A renormalized lower bound for the domain-wall-conserving Ising chain

Each site n ∈ ℤ has a spin ½, with Pauli matrices Xₙ, Yₙ, Zₙ, and

H = Σₙ [−Zₙ + XₙZₙ₊₁Xₙ₊₂ + 0.5 XₙXₙ₊₁ − 0.5 Xₙ].

Bound the ground-state energy per site, e, by consistent marginals that a matrix-product tensor compresses.

Bounds are rounded outwards (lower ones down, upper ones up). Gaps come from the printed numbers.

Take the matrix-product state with A(↑) = [[−5, −6], [6, −5]] and A(↓) = [[−5, 0], [0, 4]]. On the entries 11, 12, 22 of a symmetric M, its transfer map M → ΣAMAᵀ is [[50, 60, 36], [−30, −31, 30], [36, −60, 41]], with leading eigenvalue 81.69. Contracting with the left and right fixed points [[0.522, 0.012], [0.012, 0.478]] and [[0.522, −0.012], [−0.012, 0.478]] (shown rounded) gives ⟨Zₙ⟩ = 0.4881, ⟨XₙZₙ₊₁Xₙ₊₂⟩ = −0.7065, ⟨XₙXₙ₊₁⟩ = −0.1335 and ⟨Xₙ⟩ = 0.0782, so e ≤ −1.3004. Bond dimension χ = 48 gives e ≤ −1.3317. The best product state found has −1.1503, which puts the correlation energy at about 0.1814. Gaps to −1.3317, in brackets below, are fractions of that.

Minimizing the energy over density matrices of a window whose left and right marginals agree gives e ≥ −1.511 on 3 sites (99%), −1.437 on 4 (58%), −1.405 on 5 (40%), −1.374 on 6 (23%) and −1.374 on 7 (23%), the last in 2 s.

Beyond six sites, keep only ω = (1⊗W⊗1)ρ(1⊗W⊗1)ᵀ, of side 4χ², where W sends the inner spins to the product of their matrices: ↑↑ → [[−11, 60], [−60, −11]], ↑↓ → [[25, −24], [−30, −20]], ↓↑ → [[25, 30], [24, −20]], ↓↓ → [[25, 0], [0, 16]], and so on. If R and L multiply in one more spin's matrix on the right and on the left, the next length's ω′ ⪰ 0 has tr_right ω′ = (1⊗R)ω(1⊗R)ᵀ and tr_left ω′ = (L⊗1)ω(L⊗1)ᵀ. The true state meets all these conditions whatever the tensor, so each entry below is a lower bound on e. A column ends when it stalls, closes the gap or reaches a preset length.

sites | side of ρ | the tensor above | a χ = 3 tensor with energy −1.308 | a χ = 4 tensor with energy −1.3270
8 | 256 | −1.357 (14%), 0.1 s | −1.356 (13%), 0.4 s | −1.356 (13%), 3 s
12 | 4096 | −1.347 (8.4%), 0.2 s | −1.346 (7.9%), 1 s | −1.345 (7.3%), 9 s
16 | 65536 | −1.345 (7.3%), 0.3 s | −1.3411 (5.2%), 2 s | −1.3394 (4.2%), 15 s
24 | 2²⁴ | −1.343 (6.2%), 0.4 s | −1.3387 (3.9%), 3 s | −1.3357 (2.2%), 28 s
32 | 2³² | −1.343 (6.2%), 0.6 s | −1.3382 (3.6%), 4 s | not run

Compression leaves a gap of 0.0040 at best in this table, 11 times smaller than the 0.0423 of seven full sites. A random χ = 2 tensor gives −1.373 (23%) on 12 sites. Altogether −1.3357 ≤ e ≤ −1.3317. The lower bound comes from the table's entry for 24 sites and χ = 4, and the upper from the state with χ = 48, by separate certificates that are not printed.

uncertified mean | optimum on 24 sites, χ = 4 | a trial state of large χ
Zₙ | 0.6118 | 0.6082
XₙZₙ₊₁Xₙ₊₂ | −0.6126 | −0.6126
XₙXₙ₊₁ | −0.1486 | −0.1473
Xₙ | 0.0739 | 0.0746